Sturmian bounds for H₅⁴⁺ as a piece of the body-centred cubic lattice

Nuclei 1–5, each of charge 1, are fixed at (0,2,0), (1,1,1), (2,0,0), (2,2,0) and (3,3,1), in units of 4/√3. An electron in ℝ³, at distances r₁, …, r₅ from them, has H = −½Δ − 1/r₁ − … − 1/r₅ in atomic units. We enclose its ground energy E.

Bounds are rounded outwards (lower ones down, upper ones up), and the ratios Mv/v up for E's lower bound and down for its upper one. Gaps and percentages of −E come from the printed bounds.

The point group Cs makes the sites within {1,3} equivalent. The table gives the distances Rᵢⱼ, the potential of the other charges Zⱼ, and ⟨H⟩ (rounded up) in each nucleus's own 1s orbital. Distances, overlaps and matrices are shown rounded, but used unrounded.
site | to 1 | to 2 | to 3 | to 4 | to 5 | Σ Zⱼ/Rᵢⱼ | 1s energy
1 | 0 | 4 | 6.53 | 4.62 | 7.66 | 0.750 | −1.24
2 | 4 | 0 | 4 | 4 | 6.53 | 0.903 | −1.40
4 | 4.62 | 4 | 4.62 | 0 | 4 | 0.933 | −1.43
5 | 7.66 | 6.53 | 7.66 | 4 | 0 | 0.664 | −1.16
Site 4 gives E ≤ −1.43, and merging all 5 units of charge gives E ≥ −12.5.

In the inner product of −½Δ + k²/2, k/rᵢ = Σₙ Pᵢₙ/n, where Pᵢₙ projects on the n² Sturmians of shell n about site i (hydrogen orbitals, all with exponent k). So H ≥ −k²/2 exactly when K = Σ ZᵢPᵢₙ/n is at most k (Birman–Schwinger). Past shell N, replacing 1/n by 1/(N+1) raises K and gives a lower bound on E, while replacing it by 0 gives an upper bound. As Σₙ Pᵢₙ = 1, either leaves a finite matrix.

For N = 1, K ≤ 2.5 + ½Σ ZᵢPᵢ₁, and that sum's nonzero eigenvalues are those of Mᵢⱼ = S(Rᵢⱼ)Zⱼ, with the overlap S(R) = (1+kR)e^(−kR). For a positive v, the top one lies between the least and greatest (Mv)ᵢ/vᵢ (Collatz–Wielandt). At k = 3.05, S(4) = 6.6×10⁻⁵ and the rest are under 0.0005. With v = 1 the greatest ratio is 1.001. So K ≤ 2.5 + 1.001/2 ≤ 3.05, and E ≥ −4.65125.
For the upper bound, K ≥ Σ ZᵢPᵢ₁. At k = 1.12, S(4) = 0.062, S(4.62) = 0.035, S(6.53) = 0.0055 and S(7.66) = 0.0018. Here are M, with its columns summed over equivalent sites, and a v:
M | 1,3 | 2 | 4 | 5 | v | Mv/v
1 | 1.006 | 0.062 | 0.035 | 0.002 | 1 | 1.201
2 | 0.124 | 1 | 0.062 | 0.006 | 2 | 1.126
4 | 0.070 | 0.062 | 1 | 0.062 | 2 | 1.128
5 | 0.004 | 0.006 | 0.062 | 1 | 1 | 1.138
So K reaches 1.126 ≥ 1.12, and E ≤ −0.6272.

More shells, with k tuned, give these bounds in interval arithmetic. Only functions invariant under Cs are needed, as the ground state is positive.
N | functions | tail 5/(N+1) | lower | upper | gap/(−E) | time
1 | 4 | 5/2 | −4.51 | −0.64 | 260% | 40 ms
2 | 17 | 5/3 | −2.73 | −0.80 | 130% | 30 ms
3 | 44 | 5/4 | −2.02 | −1.03 | 67% | 40 ms
4 | 90 | 1 | −1.70 | −1.22 | 32% | 30 ms
6 | 259 | 5/7 | −1.55 | −1.43 | 8.1% | 90 ms
8 | 564 | 5/9 | −1.513 | −1.470 | 2.9% | 0.4 s
12 | 1742 | 5/13 | −1.501 | −1.487 | 0.94% | 5.7 s
From N = 8 to 12 the gap falls like N^−2.8. The upper bound passes site 4's −1.43 by N = 8. An uncertified Ritz calculation in 251 Gaussians gives −1.495.

A cut only misprices the weight beyond it. Here, uncertified, are the N = 12 trial state's weights ⟨Pᵢₙ⟩ in percent, the Gaussians' ⟨1/rᵢ⟩ = −∂E/∂Zᵢ, and the same derivative of the N = 2 lower bound.
site | n=1 | 2 | 3 | 4 | 5 | 6 | 7 | n>7 | ⟨1/rᵢ⟩ | at N=2
1 | 2.3 | 4.4 | 12.7 | 26.3 | 28.0 | 12.5 | 3.9 | 9.9 | 0.265 | 0.987
2 | 25.6 | 17.8 | 16.9 | 17.0 | 11.5 | 4.7 | 2.2 | 4.3 | 0.534 | 1.37
4 | 36.0 | 19.8 | 14.3 | 14.1 | 8.8 | 2.2 | 1.6 | 3.2 | 0.622 | 1.20
5 | 0.4 | 1.2 | 5.4 | 16.1 | 25.9 | 21.7 | 11.7 | 17.6 | 0.205 | 0.874
So ⟨−½Δ⟩ ≈ −1.495 + 2×0.265 + 0.534 + 0.622 + 0.205 ≈ 0.40. Cutting only some sites from 8 shells to 2 drops the lower bound from −1.513 to −1.956 for {1,3} (30% of −E), −1.730 for {5} (15%), −1.644 for {2} (8.8%) and −1.631 for {4} (7.9%).

Taking one nucleus away, with the others fixed, releases its repulsion less the rise in E:
removed | N | new E | repulsion lost | net energy released
1 | 8 | [−1.276, −1.241] | [0.750, 0.751] | [0.490, 0.540]
2 | 11 | [−1.202, −1.184] | [0.903, 0.904] | [0.586, 0.619]
4 | 11 | [−1.188, −1.167] | [0.933, 0.934] | [0.599, 0.635]
5 | 11 | [−1.316, −1.304] | [0.664, 0.665] | [0.467, 0.494]
These bounds don't decide whether losing 2 or 4 releases most.